Two-photon Rabi model with a Stark term: fifth level of a sector

A doublet (σz = ±1, σ₊ = σ₋† = |↑⟩⟨↓|) couples to an untruncated oscillator a. In units of a's quantum,
H = a†a + σz − 0.25σz a†a + 0.1(a² + a†²)(σ₊ + σ₋).
Enclose the fifth-lowest eigenvalue E among the states that H connects to |0,↓⟩ (no quanta).

Bounds are rounded outwards (lower ones down, upper ones up). Gaps and percentage errors come from the printed numbers.

a²σ₊ annihilates |0,↓⟩, and a†²σ₊ and a†²σ₋ alternately generate |0,↓⟩, |2,↑⟩, |4,↓⟩, |6,↑⟩, |8,↓⟩, …. In this chain d(n) = ⟨n|H|n⟩ and β(n) = ⟨n−1|H|n⟩², counting sites from 0.
|4j,↓⟩: d(2j) = 4j − 1 + 0.25(4j) = 5j − 1, β(2j) = 0.01(4j)(4j−1).
|4j+2,↑⟩: d(2j+1) = (4j+2) + 1 − 0.25(4j+2) = 3j + 2.5, β(2j+1) = 0.01(4j+2)(4j+1).
Thus d = −1, 2.5, 4, 5.5, 9, 8.5, 14, 11.5, … and β = 0, 0.02, 0.12, 0.3, 0.56, 0.9, 1.32, 1.82, ….

For any weight q > 0, a link can lower the energy by at most qψ(n)² + (β/q)ψ(n−1)², by a completed square. So H ≥ diag R, with R(n) = d(n) − q(n) − β(n+1)/q(n+1) and q(0) = 0. For the tail, q(2j) = 0.4(4j) and q(2j+1) = 0.2(4j+2) give
R(2j) = 5j − 1 − 0.4(4j) − 0.05(4j+1) = 3.2j − 1.05,
R(2j+1) = 3j + 2.5 − 0.2(4j+2) − 0.025(4j+3) = 2.1j + 2.025.
Beyond site 8, R(n) ≥ R(9) = 10.425 ≥ x = 7.697, so there the pivots of H − x, eliminated inwards by p(n) = d(n) − x − β(n+1)/p(n+1), are at least q(n). From q(9) = 3.6, rounding down:
p(8): 11.303 − 3.06/3.6 → 10.453
p(7): 3.803 − 2.4/10.453 → 3.573
p(6): 6.303 − 1.82/3.573 → 5.793
p(5): 0.803 − 1.32/5.793 → 0.575
p(4): 1.303 − 0.9/0.575 → −0.263
p(3): −2.197 + 0.56/0.263 → −0.068
p(2): −3.697 + 0.3/0.068 → 0.714
p(1): −5.197 − 0.12/0.714 → −5.366
p(0): −8.697 + 0.02/5.366 → −8.694
With four negative pivots, Sylvester's law of inertia allows at most four levels below x, so E ≥ 7.697.

Cutting the chain after site 8 can only raise each level (Ritz). At x = 7.699, rounding up:
p(8): 11.301 → 11.301
p(7): 3.801 − 2.4/11.301 → 3.589
p(6): 6.301 − 1.82/3.589 → 5.794
p(5): 0.801 − 1.32/5.794 → 0.574
p(4): 1.301 − 0.9/0.574 → −0.266
p(3): −2.199 + 0.56/0.266 → −0.093
p(2): −3.699 + 0.3/0.093 → −0.473
p(1): −5.199 + 0.12/0.473 → −4.945
p(0): −8.699 + 0.02/4.945 → −8.694
Five are negative, so E < 7.699.

Likewise, with more digits and enough sites to converge, for levels 1 to 6:
level | uncoupled | lower | upper
1 | −1 | −1.0058 | −1.0057
2 | 2.5 | 2.4244 | 2.4245
3 | 4 | 3.8866 | 3.8867
4 | 5.5 | 5.5245 | 5.5246
5 | 8.5 | 7.6977 | 7.6978
6 | 9 | 9.6923 | 9.6924
Levels 2 and 3 stay at least 1.46 apart.

Levels 4 to 6 have the mean spacing D ≈ 2.08. Each row is a separate certificate, whose pivots keep more digits than the worked ones.
last site kept | lower (pivots) | upper (chain cut there) | gap/D | time
4 | 6.22 (tail) | 9.16 | 1.4 | 5 ms
5 | 7.66 | 7.86 | 0.096 | 5 ms
6 | 7.693 | 7.711 | 0.0087 | 4 ms
7 | 7.6971 | 7.6986 | 7.2e-4 | 3 ms
9 | 7.6977759 | 7.6977786 | 1.3e-6 | 3 ms
10 | 7.697777249 | 7.697777339 | 4.3e-8 | 3 ms
(tail): set by the least R further out.

The uncertified eigenvector's largest weights are 68.6% on |10,↑⟩, 25.1% on |8,↓⟩ and 3.1% on |6,↑⟩, with ⟨a†a⟩ ≈ 9.44 and ⟨σz⟩ ≈ 0.442. Second-order perturbation theory about site 5 gives 8.5 − 0.9/0.5 − 1.32/5.5 ≈ 6.460, which is too low by 60% of D.